Contact forces on a line: energy bounds for AAABBB with masses 4 : 1

Particles on a continuous line, at zero total momentum, have H = Σpᵢ²/2mᵢ − Σgᵢⱼ δ(xᵢ − xⱼ), with ħ = 1, masses m_A = 4 and m_B = 1, and couplings g_AA = 1, g_AB = 4 and g_BB = −1. Like particles are bosons. Bound the bottom E of the spectrum of AAABBB, and test its stability.

Bounds given as decimals are rounded outwards (lower ones down, upper ones up), and decimal values of ε down. Percentages come from the printed numbers.

Pairs. If the kinetic energy is shared out as Σaᵢⱼpᵢⱼ², with pᵢⱼ conjugate to xᵢ − xⱼ, each attractive pair contributes at least −g²/4a. With μ the reduced mass, the naive a = 1/(10μ) drops the pairs' overall motion, and Hall and Post's a = (mᵢ + mⱼ)/(2μΣm) does not. Their optimized version also mixes spectators' momenta into each pᵢⱼ (particles are numbered alphabetically). Percentages are gaps to the best upper bound, relative to its size.
The attractive pairs AA and AB get a = (1/20, 1/8) and E ≥ 3 × (−5) + 9 × (−32) = −303 (197%), or a = (2/15, 5/24) and E ≥ 3 × (−15/8) + 9 × (−96/5) = −7137/40 (75%). With p₁₂ = (p₁ − p₂)/2 and p₁₄ = (p₁ − p₄)/2 + (23/122)(p₂ + p₃) + (16/61)(p₅ + p₆), the shares can be a = (0.05541, 0.2866), rounded down, and E ≥ −139.2 (36%).

Orderings. Cut space into the orderings of the particles, and split each contact's g into shares y and y′ for the two orderings that meet there. In one ordering, give the particles numbers u that step up by y from left to right. Completing the squares |∂ᵢΨ + 2mᵢuᵢΨ|², with Σmu shifted to 0, absorbs those shares and leaves the energy ε = −2[Σmu² − (Σmu)²/Σm], so E ≥ min ε. One choice is y = g/2. Another is Barta's, 2mᵢuᵢ = −∂ᵢ ln ψ for ψ = exp(−Σκᵢⱼ|xᵢ − xⱼ|) with κ = μg, and then ε is ψ's local energy. Mirror images are counted together.
Here κ = 2 (AA), 16/5 (AB) and −1/2 (BB).
ordering | ε for y = g/2 | 2mu from ψ | its ε
AAABBB | −121/5 | −68/5, −48/5, −28/5, 53/5, 48/5, 43/5 | −889/5
AABABB | −509/3 | −68/5, −48/5, 21/5, 4/5, 48/5, 43/5 | −633/5
AABBAB | −571/5 | −68/5, −48/5, 21/5, 16/5, 36/5, 43/5 | −2301/25
AABBBA | −907/15 | −68/5, −48/5, 21/5, 16/5, 11/5, 68/5 | −1853/25
ABAABB | −2113/15 | −68/5, −11/5, −16/5, 4/5, 48/5, 43/5 | −2749/25
ABABAB | −1696/5 | −68/5, −11/5, −16/5, 16/5, 36/5, 43/5 | −377/5
ABABBA | −3697/15 | −68/5, −11/5, −16/5, 16/5, 11/5, 68/5 | −1437/25
ABBAAB | −1537/15 | −68/5, −11/5, −16/5, 16/5, 36/5, 43/5 | −377/5
BAAABB | −547/15 | −43/5, −36/5, −16/5, 4/5, 48/5, 43/5 | −3197/25
BAABAB | −859/5 | −43/5, −36/5, −16/5, 16/5, 36/5, 43/5 | −2333/25
Halving is limited by ABABAB, where u = (0, 2, 4, 6, 8, 10) and E ≥ −2[460 − 66²/15] = −1696/5 (233%). Barta's choice is limited by AAABBB, and gives E ≥ −889/5 (74%).

Best shares. Maximizing min ε, with y + y′ ≥ g at each contact, is a convex problem, whose solution is rounded here. The last column compares its multipliers with the orderings' probabilities in the best one-term trial state, each rounded so that they add up to 1.
ordering | y | ε | probability
AAABBB | 0.5, 0.5, 4.54, −0.5, −0.5 | −104.0 | 0.091 / 0.065
AABABB | 0.5, 2.51, −0.54, 3.37, −0.5 | −103.6 | 0.093 / 0.078
AABBAB | 0.5, 2.89, −0.5, 0.63, 2.37 | −103.8 | 0.068 / 0.073
AABBBA | 0.5, 3.22, −0.5, −0.5, 1.63 | −104.0 | 0.028 / 0.037
ABAABB | 0.61, 1.49, 0.5, 3.69, −0.5 | −104.1 | 0.113 / 0.104
ABABAB | 0.86, 1.11, 1.57, 0.31, 2.59 | −103.9 | 0.085 / 0.098
ABABBA | 1.11, 0.78, 2, −0.5, 1.41 | −103.9 | 0.036 / 0.049
ABBAAB | 1.18, −0.5, 2.43, 0.5, 2.89 | −104.3 | 0.081 / 0.098
BAAABB | 3.39, 0.5, 0.5, 4, −0.5 | −104.0 | 0.224 / 0.205
BAABAB | 3.14, 0.5, 2, 0, 2.82 | −103.8 | 0.181 / 0.193
So E ≥ −104.3, and with six decimals in y, E ≥ −103.9 (1.9%, 0.1 s).

Upper bounds. The state exp(−Σ c × gap between neighbours) is continuous if each rate c depends only on the two groups that the gap separates, and an ordering then has weight Π1/c, as does its mirror image.
Barta's ψ has c = 68/5 (A|AABBB), 43/5 (B|AAABB), 116/5 (AA|ABBB), 79/5 (AB|AABB), 91/5 (BB|AAAB), 144/5 (AAA|BBB) and 19 (AAB|ABB), and the weighted mean of its ε gives E ≤ −98.8. Rates (16, 8.1, 24, 18, 17, 25, 21) give −101.4, and a sum of six such terms gives −102.0 (11 s).

Result. The same method bounds the fragments, whose energies are the break-up thresholds. For the whole cluster, −103.9 ≤ E ≤ −102.0. The thresholds obey E(AAABB) ≥ −71.5, E(AABBB) ≥ −50.8, E(AABB) + E(AB) ≥ −42.1 and E(AAAB) + E(BB) ≥ −37.7, and the rest are no lower than the last, so AAABBB is stable by at least 30.